Three strictly correlated electrons in a Gaussian dot with a dome-shaped core

In the continuous plane, three electrons have a density ρ that is the sum of a part ∝ (1 − r²/4) for r < 2, holding 1.5, and a part ∝ exp(−r²/25), holding 1.5. Pairs at distance d repel with w = 1/d. V is the least mean repulsion of any plan, a joint distribution of the 3 positions with density ρ.

Bounds on V are rounded outwards (lower ones down, upper ones up), and percentages come from the printed numbers unless stated otherwise.

A first bound uses only ∫r²ρ = 1.5·(4/3) + 1.5·25 = 39.5. As Σ_{i<j} d² = 3Σ|r_i|² − |Σr_i|², the mean d² of the 3 pairs is at most 1·39.5 = 39.5, and since w is falling and convex in d², V is at least 3 times w at that d²: V ≥ 0.477.

Upper bounds. The mean number N(r) within r is 1, 2 at r = 1.22, 3.18. Cut ρ into 1200 thin annuli of equal weight, deal them into 400 equally likely configurations, optimize each one's angles and rotate it at random. Placing electrons at N(r) = t, 1 + t, 2 + t for 0 < t < 1 gives V ≤ 0.78426, the zigzag t, 2 − t, 2 + t gives 0.73919, and annealing the deal gives 0.73917 (2 s).

Lower bounds. Suppose w ≥ g = u(r) + u(r′) + Σ_{l≤L} K_l(r, r′) cos lθ at all radii and mutual angles θ, where each kernel K_l is positive semidefinite. Summed over all pairs and self-pairs, its term is a sum of squared multipole moments, which average at least those of ρ (zero for l > 0). So V ≥ 2∫ρu + ½∬ρρK₀ − ½Σ∫ρK_l(r, r). A semidefinite program finds g in 18 radial splines, and interval arithmetic checks it everywhere, lowering it slightly where needed. Gaps to the best plan are relative to its repulsion:
L | unknowns | V ≥ | gap | time | g at r = r′ = 1.6
0 | 171 | 0.69340 | 6.2% | 5 s | 0.311
1 | 342 | 0.73859 | 0.078% | 6 s | 0.412 + 0.106 cos θ
2 | 513 | 0.73860 | 0.077% | 7 s | 0.412 + 0.106 cos θ
3 | 684 | no gain | 0.077% | 10 s | 0.412 + 0.106 cos θ
Terms of g under 0.0005 in size are left out.

So 0.73860 ≤ V ≤ 0.73917. What follows is uncertified. In the best plan, multipole fluctuations account for 10% of the unrounded gap (l = 0) and 10% (l = 1). The rest is any other l, w − g on the plan's pairs, and discretization.

The bound's derivative approximates the Kantorovich potential v = δV/δρ; a trap −v would balance the repulsion. The last three columns are averages over the best plan, for an electron at r and for the count within r:
r | N(r) | ρ | v − v(7.1) | r² × outward force | distance to nearest neighbour | count's variance
0.5 | 0.20 | 0.24 | 0.693 | 0.03 | 2.8 | 0.16
0.91 | 0.61 | 0.21 | 0.633 | 0.14 | 2.4 | 0.24
1.1 | 0.84 | 0.18 | 0.601 | 0.21 | 2.4 | 0.13
1.4 | 1.22 | 0.14 | 0.548 | 0.35 | 2.4 | 0.17
1.6 | 1.45 | 0.10 | 0.512 | 0.47 | 2.4 | 0.25
2.4 | 1.81 | 0.015 | 0.375 | 0.88 | 2.8 | 0.16
3.6 | 2.11 | 0.011 | 0.222 | 1.34 | 3.6 | 0.10
4.8 | 2.40 | 0.0076 | 0.118 | 1.65 | 4.7 | 0.24
7.1 | 2.80 | 0.0025 | 0 | 1.85 | 7.1 | 0.16

How closely the rounded series for g follow w at r = r′ = 1.6:
θ | w | L = 1 | L = 2
15° | 2.394 | 0.514 | 0.514
30° | 1.207 | 0.504 | 0.504
45° | 0.817 | 0.487 | 0.487
60° | 0.625 | 0.465 | 0.465
75° | 0.513 | 0.439 | 0.439
90° | 0.442 | 0.412 | 0.412
105° | 0.394 | 0.385 | 0.385
120° | 0.361 | 0.359 | 0.359
150° | 0.324 | 0.320 | 0.320
180° | 0.312 | 0.306 | 0.306

Each program's dual is a relaxed pair distribution. In any plan 3 + 2⟨Σ_{i<j} cos lθ⟩ is a mean square, but these distributions need to keep it nonnegative only for l ≤ L:
l | L = 1 | L = 2 | plan
1 | 0.5 | 0.5 | 0.5
2 | 1.7 | 1.7 | 1.5
3 | 2.8 | 2.9 | 3
4 | 4 | 4 | 4
5 | 4 | 4 | 4
6 | 2.9 | 2.9 | 2.3

Some of the plan's configurations, as radii and angles from the outermost, with their repulsion before rounding:
3.7 at 0°, 2.7 at 143°, 0.36 at 278°: repulsion 0.776
4.5 at 0°, 1.9 at 130°, 0.62 at 285°: repulsion 0.795
5.3 at 0°, 1.7 at 120°, 0.82 at 281°: repulsion 0.762
6.8 at 0°, 1.5 at 112°, 0.99 at 279°: repulsion 0.695
8.2 at 0°, 1.3 at 100°, 1.1 at 271°: repulsion 0.650